Weighted clusters for the spin-1/2 J–Q model on a modulated body-centred cubic lattice, J = (1, 0.3, 0.5), Q = 2

Spins 1/2 sit on an infinite body-centred cubic lattice with a periodic pattern of couplings. Its 3D cell has five sites (A1, A2, B1, B2, C), and A2(−1,0,0) is A2 shifted by (−1,0,0) cells. Each cell's 20 bonds form three symmetry classes:
class 1, J₁ = 1: A1–A2, A1–A2(−1,0,0), A1–A2(0,−1,0), A1–A2(−1,−1,0) (making sheets)
class 2, J₂ = 0.3: A1–B1, A1–B1(−1,0,0), A1–B1(0,1,0), A1–B1(−1,1,0), A2–B2, A2–B2(1,0,0), A2–B2(0,−1,0), A2–B2(1,−1,0) (making sheets)
class 3, J₃ = 0.5: B1–C(0,0,−1), B1–C(1,0,−1), B1–C(0,−1,−1), B1–C(1,−1,−1), B2–C, B2–C(−1,0,0), B2–C(0,1,0), B2–C(−1,1,0) (making sheets)
H = Σ J Sᵢ·Sⱼ − Q Σ R counts each bond once, with Q = 2 and ħ = 1. Each cell has a term R on the rings B1–C(0,−1,−1)–B2(1,−1,−1)–C(1,0,−1) and B1–C(0,0,−1)–B2(1,−1,−1)–C(1,−1,−1). On a ring 1–2–3–4, R = Π₁₂Π₃₄ + Π₁₄Π₂₃, with the singlet projector Πᵢⱼ = 1/4 − Sᵢ·Sⱼ. Bound the ground-state energy per site, e.

Bounds are rounded outwards (lower ones down, upper ones up). Gaps and percentages come from the printed numbers.

Let c₁, c₂, c₃ be the means of ⟨S·S⟩ over each class and r that of ⟨R⟩ over the rings. Then e = 0.8 c₁ + 0.48 c₂ + 0.8 c₃ − 0.8 r. One bond has S·S = −3/4, 1/4 at total spin 0, 1, with levels −0.75, 0.25 in class 1; −0.225, 0.075 in class 2; −0.375, 0.125 in class 3. R lies between 0 and 3/2. Term by term, e ≥ −(4/5) × 0.75 − (8/5) × 0.225 − (8/5) × 0.375 − (2/5) × 3 = −2.7600.

Any state bounds e from above. These repeat a unit along the given cell vectors, perhaps with commuting or disjoint gates on top, so that interval arithmetic can evaluate them on the infinite lattice.
optimized unit | repeated by | e ≤
ten unentangled spins | (1,1,−2) (1,0,0) (0,1,0) | −0.92 + 10⁻⁶
two 10-site clusters | (1,1,0) (1,1,−2) (1,−1,0) | −1.0015
two 10-site clusters joined by four 4-site gates | (1,1,0) (1,1,−2) (1,−1,0) | −1.0622

For Anderson's cluster bound, spread one cell's total couplings, 4 for c₁, 2.4 for c₂, 4 for c₃ and −4 for r, over the matching terms in a cluster, to make an operator W. Averaged over its symmetry copies, ⟨W⟩ = 5e in the ground state, so e ≥ λ/5 for its lowest eigenvalue λ. The weights can be tuned, and other terms added with weights that cancel over equivalent places, since neither changes that average. These are five of 28 clusters tried with tuned weights, each the best trade-off of bound and simplicity in its size range, except III, picked as a weaker contrast:
I, a square with four of its 22 neighbours and one further site: A1, A2, B2(0,−1,0), A2(−1,−1,0), C(−1,0,0), C(0,−1,0), B1(−1,0,1), C, C(−1,−1,0)
II, B1 with its eight neighbours and two further sites: B1, A1, A1(1,0,0), A1(0,−1,0), A1(1,−1,0), A2(0,−1,0), C(0,0,−1), C(1,0,−1), C(0,−1,−1), C(1,−1,−1), B2(1,−1,−1)
III, a class-3 square with six of its 22 neighbours and two further sites: B1, C(0,0,−1), B2(1,−1,−1), C(1,−1,−1), C(1,0,−1), C(0,−1,−1), A1, A2(0,0,−1), A1(1,−1,0), A2(1,−1,−1), A2(0,−1,0), A1(1,0,−1)
IV, B1 with its eight neighbours and four further sites: B1, A1, A1(1,0,0), A1(0,−1,0), A1(1,−1,0), A2(0,−1,0), C(0,0,−1), C(1,−1,−1), C(1,0,−1), C(0,−1,−1), B1(−1,0,0), B1(0,1,0), B2(1,−1,−1)
V, a square with twelve of its 22 neighbours: A1, B1, C(0,0,−1), B1(−1,1,0), B1(−1,0,0), B1(0,1,0), B2(0,0,−1), B2(1,−1,−1), C(1,0,−1), C(−1,0,−1), C(0,1,−1), C(0,−1,−1), B2(1,0,−1), B2(0,−1,−1), A2(−1,0,0), A2(0,−1,0)

The table has certified lower bounds on e, with the number of free weights in brackets. The gap is from a row's best bound to the best trial state's energy, relative to 0.9622, that state's depth below the infinite-temperature energy −0.1.
cluster | sites | bonds by class | equal weights | tuned weights | added pair terms | added four-site terms | gap | seconds
I | 9 | 2+2+8 | −1.5214 | −1.5109 (4) | −1.5109 (6) | −1.5109 (26) | 47% | 0.3
II | 11 | 4+4+8 | −1.4226 | −1.4156 (1) | none free | −1.4156 (3) | 37% | 0.1
III | 12 | 4+4+8 | −1.5088 | −1.5088 (2) | −1.5088 (4) | −1.5088 (24) | 46% | 0.5
IV | 13 | 4+8+12 | −1.4517 | −1.3980 (14) | −1.3935 (31) | not run | 34% | 5
V | 16 | 2+4+24 | −1.4551 | −1.3448 (9) | −1.3433 (22) | not run | 29% | 19
On V, tuned weights close 28% of the gap from −1.4551 and added pair terms 0.38%. The 11 sites of II beat the 12 of III by 0.0932.

Number the sites of V from 1 to 16. Each row's terms share its weight evenly.
for | terms | equal weight | mean in a ground state of that W | tuned weight
c₁ | 1–15, 1–16 | 4 | −0.472 | 4
c₂ | 1–2, 1–4 | 1.2 | −0.170 | 1.2
c₂ | 1–5, 1–6 | 1.2 | −0.170 | 1.2
c₃ | 2–3, 3–4 | 1/3 | −0.270 | 2.4
c₃ | 2–9, 2–12, 4–10, 4–11 | 2/3 | −0.346 | −1.3
c₃ | 3–5, 3–6 | 1/3 | −0.270 | 2.4
c₃ | 3–7, 3–8 | 1/3 | −0.278 | 2.4
c₃ | 3–13, 3–14 | 1/3 | −0.278 | 2.4
c₃ | 5–10, 5–12, 6–9, 6–11 | 2/3 | −0.346 | −1.3
c₃ | 7–10, 7–11, 8–9, 8–12 | 2/3 | −0.355 | −1.5
c₃ | 9–13, 10–14, 11–13, 12–14 | 2/3 | −0.355 | −1.5
r | 2–12–8–9, 4–10–7–11 | −2 | 0.920 | −2
r | 5–10–14–12, 6–11–13–9 | −2 | 0.920 | −2
Equal weights let c₃ be −0.355 on 7–10 but −0.270 on the equivalent 3–5. Tuning gives these two terms the weights −0.38 and 1.2, and both means become −0.287 in a mixture of the tuned W's lowest states. For total Sᶻ = 0, 1, 2, 3, 4, W's lowest levels are −6.7244, −6.7244, −6.7244, −6.7214, −6.7214, and no other sector goes below the least of them. With these rounded weights, interval Cholesky factorization proves W ≥ −6.7245, so e ≥ −1.3449. The table's −1.3448 comes from a separate certificate, with the weights tuned to seven decimals.

That optimum still tells apart operators that the lattice makes equivalent. Added terms equalize the set below, the best of up to four tried, using one of the 13 further free weights.
added terms | mean beforehand | weight
S·S on 3–15, 3–16 | −0.163 | −0.36
S·S on 9–16, 10–15, 11–15, 12–16 | −0.121 | 0.36
The 13 earlier weights are now 4, 1.2, 1.2, 2.5, −1.33, 2.51, 2.41, 2.41, −1.35, −1.57, −1.58, −1.99, −2.01. With this rounding, W ≥ −6.7163, so e ≥ −1.3433, a gain of 0.0016.

So −1.3433 ≤ e ≤ −1.0622, which is 0.1422 to 0.4233 below the unentangled state's −0.92. Diagonalizing 20 sites with periods (2,0,0) (1,0,−1) (0,2,0) gives an uncertified −1.1193.
uncertified mean | optimum of cluster V | best trial state | difference × coefficient in e
c₁ | −0.4709 | −0.3232 | 0.1182
c₂ | −0.1799 | −0.2138 | −0.0163
c₃ | −0.2886 | −0.2864 | 0.0018
r | 0.8116 | 0.5899 | 0.1774
The last column adds up to 0.2811, which is cluster V's gap.

Retuning cluster IV, without added terms, at other values of Q gives these bounds, beside its uncertified means:
Q | e ≥ | c₁ | c₂ | c₃ | r
0.5 | −0.8535 | −0.37 | −0.23 | −0.35 | 0.83
1 | −1.0266 | −0.37 | −0.19 | −0.35 | 0.89
1.5 | −1.2095 | −0.37 | −0.16 | −0.34 | 0.93
2.5 | −1.5898 | −0.37 | −0.12 | −0.34 | 0.97
3 | −1.7839 | −0.37 | −0.10 | −0.33 | 0.97
4 | −2.1760 | −0.37 | −0.08 | −0.33 | 0.98
Used as a trial state at another Q, the original ground state has energy e + (−0.4 r)(Q − 2), which can't be below that row's bound. Since e ≤ −1.0622, Q = 4 gives r ≤ (−2.1760 + 1.0622)/(−0.8) ≤ 1.393 and Q = 0.5 gives r ≥ (−0.8535 + 1.0622)/0.6 ≥ 0.347.